Two qubits with ZZ coupling, and two modes with anisotropic coupling

With Pauli matrices X, Y, Z and untruncated oscillators a and b, in units of a's quantum,
H = 0.5(Z₁ + Z₂) + Z₁Z₂ + a†a + b†b + [(0.6(X₁ − X₂) − 0.3i(Y₁ − Y₂))a† + h.c.] + [(0.4X₁ − 0.2iY₁)b† + h.c.].
Bound the ground energy E from below, by sums of squares and by constraints on the ground state's moments.

Bounds are rounded outwards (lower ones down, upper ones up). Gaps and percentages come from the printed numbers, unless stated otherwise.

H is real and commutes with Z₁Z₂(−1)^(a†a + b†b). A Ritz state with up to 12 quanta gives E ≤ −1.95981472, which is S ≈ 0.960 below the uncoupled level at −1.000. Dropping the squares A†A with A = 0.6(X₁ − X₂) − 0.3i(Y₁ − Y₂) + a and A†A with A = 0.4X₁ − 0.2iY₁ + b leaves −1.1 − 0.02Z₁ + 0.14Z₂ + 0.72X₁X₂ + 0.18Y₁Y₂ + Z₁Z₂, so E ≥ −3.0142, a gap of 1.1 S.

Any other squares A†A may be dropped too, if what remains acts on the qubits alone. Letting A combine a, a†, b, b† and qubit operators of the same symmetry gives −2.2091, closing 76% of that gap. Further terms in A, the best pair first, with the runners-up in brackets:
Z₁Z₂a and Z₁Z₂a†: −2.0332, 93% closed (in their place, the pair with Y₁Y₂a would reach about −2.0469 and that with Z₁a −2.1198).
Z₁Z₂b and Z₁Z₂b†: −2.0273, 94% closed (in their place, the pair with Y₁Y₂b would reach about −2.0275 and that with Z₁b −2.0313).

Pruned and rounded, such a certificate is H = R + Σ Qᵢⱼvᵢ†vⱼ, with Q positive semidefinite and given by its lower triangle:
v = (X₁, iY₁, X₂, iY₁Z₂, Z₁X₂, iZ₁Y₂, a, a†, b, Z₁Z₂a, Z₁Z₂a†),
Q = [0.576; −0.155, 0.264; −0.018, −0.006, 0.128; −0.3, 0.046, 0.12, 0.311; 0.051, 0.148, 0.095, 0.046, 0.213; −0.12, 0.049, −0.247, −0.13, −0.204, 0.547; 0.285, −0.211, 0.024, −0.175, −0.059, −0.164, 0.327; 0.055, 0.089, −0.033, −0.067, 0.059, 0.051, −0.044, 0.062; 0.4, −0.2, 0, 0, 0, 0, 0, 0, 1; 0.049, 0.056, 0.255, 0.185, 0.271, −0.53, 0.047, −0.018, 0, 0.57; −0.059, −0.056, 0.04, 0.075, −0.029, −0.061, 0.018, −0.047, 0, 0.044, 0.041].
Expanding reproduces H's terms with oscillators, for example:
X₁a: 0.285 + 0.055 + 0.185 + 0.075 = 0.6
iY₁a: 0.211 + 0.089 = 0.3
X₂a: 0.024 − 0.033 − 0.53 − 0.061 = −0.6
iY₂a: −0.271 − 0.029 = −0.3
X₁b: 0.4
iY₁b: 0.2
a†a: 0.327 + 0.062 + 0.57 + 0.041 = 1
b†b: 1
X₁Z₂a: 0.056 − 0.056 = 0
iY₁Z₂a: −0.049 − 0.059 + 0.175 − 0.067 = 0
What remains is R = −2.142, so E ≥ −2.142. This short version closes 83% of the first gap.

Allowing every A that is linear in the oscillators is the same as minimizing ⟨H⟩ over moments of degree 2 with all ⟨A†A⟩ ≥ 0, and gives −2.0251. An eigenstate also has ⟨[H, O]⟩ = 0, which that optimum violates. Of the most violated cases, these four gain most, with shares from unrounded bounds:
[H, X₁a] = −0.6 − 0.3Z₁ + 0.6X₁X₂ − 0.3iX₁Y₂ − X₁a + iY₁a + 2iY₁Z₂a + 0.6(Z₁a² − Z₁a†a) + 0.4(Z₁ab − Z₁b†a) has the mean 0.20. Imposed alone, it closes 37% of what is left.
[H, X₂a] = 0.6 + 0.3Z₂ − 0.6X₁X₂ + 0.3iY₁X₂ − X₂a + iY₂a + 2iZ₁Y₂a − 0.6(Z₂a² − Z₂a†a) has the mean −0.17. Imposed alone, it closes 29% of what is left.
[H, X₁Z₂a] = −0.6Z₂ − 0.3(X₁X₂ + Z₁Z₂) + 0.6iX₁Y₂ + 2iY₁a − X₁Z₂a + iY₁Z₂a + 0.6(X₁X₂a² − X₁X₂a†a + Z₁Z₂a² − Z₁Z₂a†a) + 1.2i(X₁Y₂a² + X₁Y₂a†a) + 0.4(Z₁Z₂ab − Z₁Z₂b†a) has the mean −0.10. Imposed alone, it closes 7.6% of what is left.
[H, X₁b] = −0.4 − 0.2Z₁ − X₁b + iY₁b + 2iY₁Z₂b + 0.6(Z₁ab − Z₁a†b) + 0.4(Z₁b² − Z₁b†b) has the mean 0.067. Imposed alone, it closes 2.9% of what is left.
A ground state has ⟨O†[H, O]⟩ ≥ 0 as well, since O cannot lower its energy. The cases that limit the fourth moments are
O = a²: ⟨1.2(X₁a†²a − X₂a†²a) − 0.6i(Y₁a†²a − Y₂a†²a) + 2a†²a²⟩ ≤ 0.
O = ab: ⟨0.4X₁a†b†a − 0.2iY₁a†b†a + 0.6(X₁a†b†b − X₂a†b†b) − 0.3i(Y₁a†b†b − Y₂a†b†b) + 2a†b†ab⟩ ≤ 0.
O = b²: ⟨0.8X₁b†²b − 0.4iY₁b†²b + 2b†²b²⟩ ≤ 0.

In the table O runs over the products whose commutator fits the degree, and ⟨Oᵢ†[H, Oⱼ]⟩ is a positive matrix.
constraints | moments | lower bound | gap/S | time
degree 2: squares | 65 | −2.0251 | 0.068 | 20 ms
and [H, O] | 65 | −1.9734 | 0.014 | 20 ms
and O†[H, O] | 65 | −1.9733 | 0.014 | 60 ms
degree 4: squares alone | 291 | −2.0251 | 0.068 | 0.3 s
and O†[H, O] for O = a², ab, b² | 291 | −1.9697 | 0.010 | 0.2 s
and [H, O] | 291 | −1.9613 | 0.0015 | 0.2 s
and O†[H, O] | 291 | −1.95981475 | 3.1e-8 | 1 s
Squares of degree 4 alone gain nothing, as their quartic terms cannot cancel. The solver's residuals are bounded with the ground state's ‖aᵏψ‖ ≤ 1.8ᵏ and ‖bᵏψ‖ ≤ 0.6ᵏ, which follow from taking those powers for O. Maximizing ⟨H⟩ under the last row's constraints gives E ≤ −1.9570 with no trial state.

With ⟨H⟩ held below the Ritz bound, the sixth row encloses these moments of the equal mixture of ground states:
moment | first row's optimum (uncertified) | proved
⟨Z₁⟩ | −0.110 | [−0.088, −0.081]
⟨Z₂⟩ | −0.222 | [−0.246, −0.236]
⟨Z₁Z₂⟩ | −0.400 | [−0.42, −0.40]
⟨X₁a⟩ | −0.942 | [−0.88, −0.84]
⟨iY₁a⟩ | −0.061 | [−0.074, −0.069]
⟨X₂a⟩ | 0.918 | [0.82, 0.86]
⟨iY₂a⟩ | 0.050 | [0.035, 0.040]
⟨X₁b⟩ | −0.316 | [−0.294, −0.285]
⟨iY₁b⟩ | −0.028 | [−0.036, −0.033]